2 particles with the Yukawa repulsion exp(−2r)/r in a periodic 2D cell

2 identical classical particles lie in a periodic cell of area 2, which is a 60° rhombus. They and their images interact by v(r) = exp(−2r)/r. Enclose e₀, the least value of the energy per particle e.

Bounds, including those on the frustration, are rounded outwards (lower ones down, upper ones up). Gaps come from the printed bounds.

The edges are 1.52, 1.52, and the wave exp(2πik·x) with indices (n₁ n₂) has k² = q/1.732, where q = n₁² + n₂² − n₁n₂. Take Ewald's split v = s + w with s = ∫ exp(−τr²) exp(−1/τ) dτ/√(πτ) over τ > π, and let a hat denote the Fourier transform. Then e = b + ½ Σ s(r) + ½ Σ m ŵ(k). The first sum is over a particle's partners and images, averaged over particles, and the second over k ≠ 0, with m = |Σ exp(2πik·x)|²/4. The constant is b = [ŵ(0) − w(0)]/2 = 0.365050373. Both sums are nonnegative, and a particle's own images give 0.000207, so e₀ ≥ 0.3652.

A Bravais lattice fits if its reciprocal basis has integer indices with determinant ±2. The best found is:
basis | q | first three r (partners) | ½ Σ s | ½ Σ m ŵ | e, at most
(1 0) (1 2) | 1, 3 | 0.76 (2), 1.316 (2), 1.52 (6) | 0.06010733 | 0.04794858 | 0.47310629
The best of 301 numerical descents is lower by 0.03354639. Its fractional coordinates are about (0 0), (0.33 0.33). A particle's nearest partners average 3 at 0.88, and its verified energy gives e₀ ≤ 0.43955990.

Following Delsarte and Yudin, move a function g(x) = Σ g_k cos(2πk·x)/2 from the first sum to the second. Both stay nonnegative if g lies below s summed over images and g_k ≥ −ŵ(k), and the bound rises by [g₀ − g(0)]/2. Linear programs find g, and Taylor bounds on boxes prove the inequality. Gaps are relative to the 0.0745 between b and the upper bound. Unused waves have g_k = 0, so their ½ Σ m ŵ is dropped, which is listed for the best trial on the same scale. The relaxed (dual) optimum can give an unused wave an impossible m ≤ −0.002, and the first with k² < 5.5 is named.
q up to | waves | lower bound | gap | dropped | violated | seconds
1 | 6 | 0.43798 | 2.1% | 2.1% | – | 0.04 (second of two passes)
3 | 12 | 0.4395115 | 0.065% | under 0.1% | – | 0.04 (second of two passes)
4 | 18 | 0.43955961 | 0.00039% | under 0.1% | – | 0.04 (second of two passes)
So 0.43955961 ≤ e₀ ≤ 0.43955990. The smallest gaps also reflect the solver's tolerance, which tightens from row to row.

The waves of the best certificate, with m averaged over those related by symmetry (uncertified; 0 means zero within the solvers' tolerance):
indices | number | q | k | ŵ | m, relaxed | m, trial
(1 1) | 6 | 1 | 0.760 | 0.0472 | 0.25 | 0.25
(2 1) | 6 | 3 | 1.316 | 0.000509 | 1 | 1
(2 2) | 6 | 4 | 1.520 | 6.41×10⁻⁵ | 0.25 | 0.25
In every row, ŵ + g_k is 0.

The infinite triangular crystal has e = 0.39354285. This cell provably frustrates it, by between 0.0460 and 0.0461 per particle.